Classical Heisenberg spins on the Lieb lattice, with J₁ and J₃′

The infinite Lieb lattice consists of the integer points (x, y) with no odd coordinate (type A) or one (type B), with metric R² = x² + y². Each site has a classical unit vector S in three dimensions, and H = Σ J Sᵢ·Sⱼ, counting each pair once, with couplings labelled by symmetry class.

class | R² | example | pairs per site
1 | 1 | (0,0) to (1,0), A–B | 4/3
3′ | 4 | (−1,0) to (1,0), B–B, a site at its midpoint | 2/3

Bound the ground-state energy per site, E₀, for (J₁, J₃′) = (1, 1), (−2, 1), (4, 1) and (−5, 1).

The Luttinger–Tisza method relaxes |S| = 1 on every site to ⟨|S|²⟩ = 1 on average. The energy is then a quadratic form in Fourier modes, so E₀ ≥ min λ(k), where λ is the lowest eigenvalue of Λ = ½ Σ J e^(ik·r), summed over the separations r from one sublattice to another. Here k·r = ux + vy, and the sublattices are those of (0,0), (0,1) and (1,0). The nonzero upper entries are
Λ₁₂ = J₁ cos v
Λ₁₃ = J₁ cos u
Λ₂₂ = J₃′ cos 2v
Λ₃₃ = J₃′ cos 2u

Symmetric points of the zone, with some exact eigenvalues, are:
k₁ = (0°, 0°): J₃′, and two more
k₂ = (90°, 0°): −J₃′, and two more
k₃ = (90°, 90°): −J₃′ (×2), 0

For (1, 1), in terms of each class's mean C = ⟨Sᵢ·Sⱼ⟩, the energy per site is E = (4/3)C₁ + (2/3)C₃′ ≥ −2. A squared sum of the spins a, b, c, … of a cluster is never negative, and averaging it over the cluster's symmetry images constrains these means. Brackets give the classes of its pairs.
On the straight row a (−1,0), b (0,0), c (1,0) [ab, bc in class 1; ac in 3′], L₁ = ⟨|a + b + c|²⟩ = 3 + 4C₁ + 2C₃′ ≥ 0. So E + 1 = (1/3)L₁ ≥ 0.
In floating point, λ = −1, −1, −1 at the symmetric points. The least found is −1, at every k sampled.
Coplanar spins at azimuth k·r + φ on the site at r (one φ for each sublattice), with k = (60°, 60°), φ = (0°, 180°, 180°), all at polar angle 90° (as whenever none is given), have C = (−1/2, −1/2) and E = −1. So E₀ = −1. Relative to the size of the upper bound, the gaps were 100% (bonds) and 0 (squares).

For (−2, 1), E = −(8/3)C₁ + (2/3)C₃′ ≥ −10/3.
On the sites of L₁, ⟨|2b − a − c|²⟩ = 6 − 8C₁ + 2C₃′, so L₂ = 3 − 4C₁ + C₃′ ≥ 0. So E + 2 = (2/3)L₂ ≥ 0.
Here λ = −2.3723, −1.5616, −1 at the symmetric points. The least found is −2.3723, at k₁. That is weaker than the bound so far. The eigenvector at (0°, 0°) would need |S|² = (1.76, 0.62, 0.62) on the sublattices.
Lyons and Kaplan fix ⟨|S|²⟩ on each type of site, so a shift of Λ’s diagonal that sums to zero costs unit spins nothing. Adding 2 on A and −1 on B lifts the least λ to −2, at every k sampled.
Collinear spins with k = (0°, 0°), φ = (0°, 0°, 0°) have C = (1, 1) and E = −2. So E₀ = −2. The gaps were 67% (bonds) and 0 (squares).

For (4, 1), E = (16/3)C₁ + (2/3)C₃′ ≥ −6.
On the sites of L₁, ⟨|a + 2b + c|²⟩ = 6 + 8C₁ + 2C₃′, so L₃ = 3 + 4C₁ + C₃′ ≥ 0. So E + 14/3 = (2/3)L₃ + (8/3)(1 + C₁) ≥ 0.
Here λ = −5.1789, −3.5311, −1 at the symmetric points. The least found is −5.1789, at k₁. That is weaker than the bound so far. The eigenvector at (0°, 0°) would need |S|² = (1.632, 0.684, 0.684) on the sublattices.
Adding 10/3 on A and −5/3 on B lifts the least λ to −14/3, at k₁.
Collinear spins with k = (0°, 0°), φ = (0°, 180°, 180°) have C = (−1, 1) and E = −14/3. So E₀ = −14/3. The gaps were 29% (bonds) and 0 (squares).

For (−5, 1), E = −(20/3)C₁ + (2/3)C₃′ ≥ −22/3. Better, E + 6 = (2/3)L₂ + 4(1 − C₁) ≥ 0.
Here λ = −6.5887, −4.5249, −1 at the symmetric points. The least found is −6.5887, at k₁. That is weaker than the bound so far. The eigenvector at (0°, 0°) would need |S|² = (1.606, 0.697, 0.697) on the sublattices.
Adding 4 on A and −2 on B lifts the least λ to −6, at k₁.
Collinear spins with k = (0°, 0°), φ = (0°, 0°, 0°) have C = (1, 1) and E = −6. So E₀ = −6. The gaps were 22% (bonds) and 0 (squares).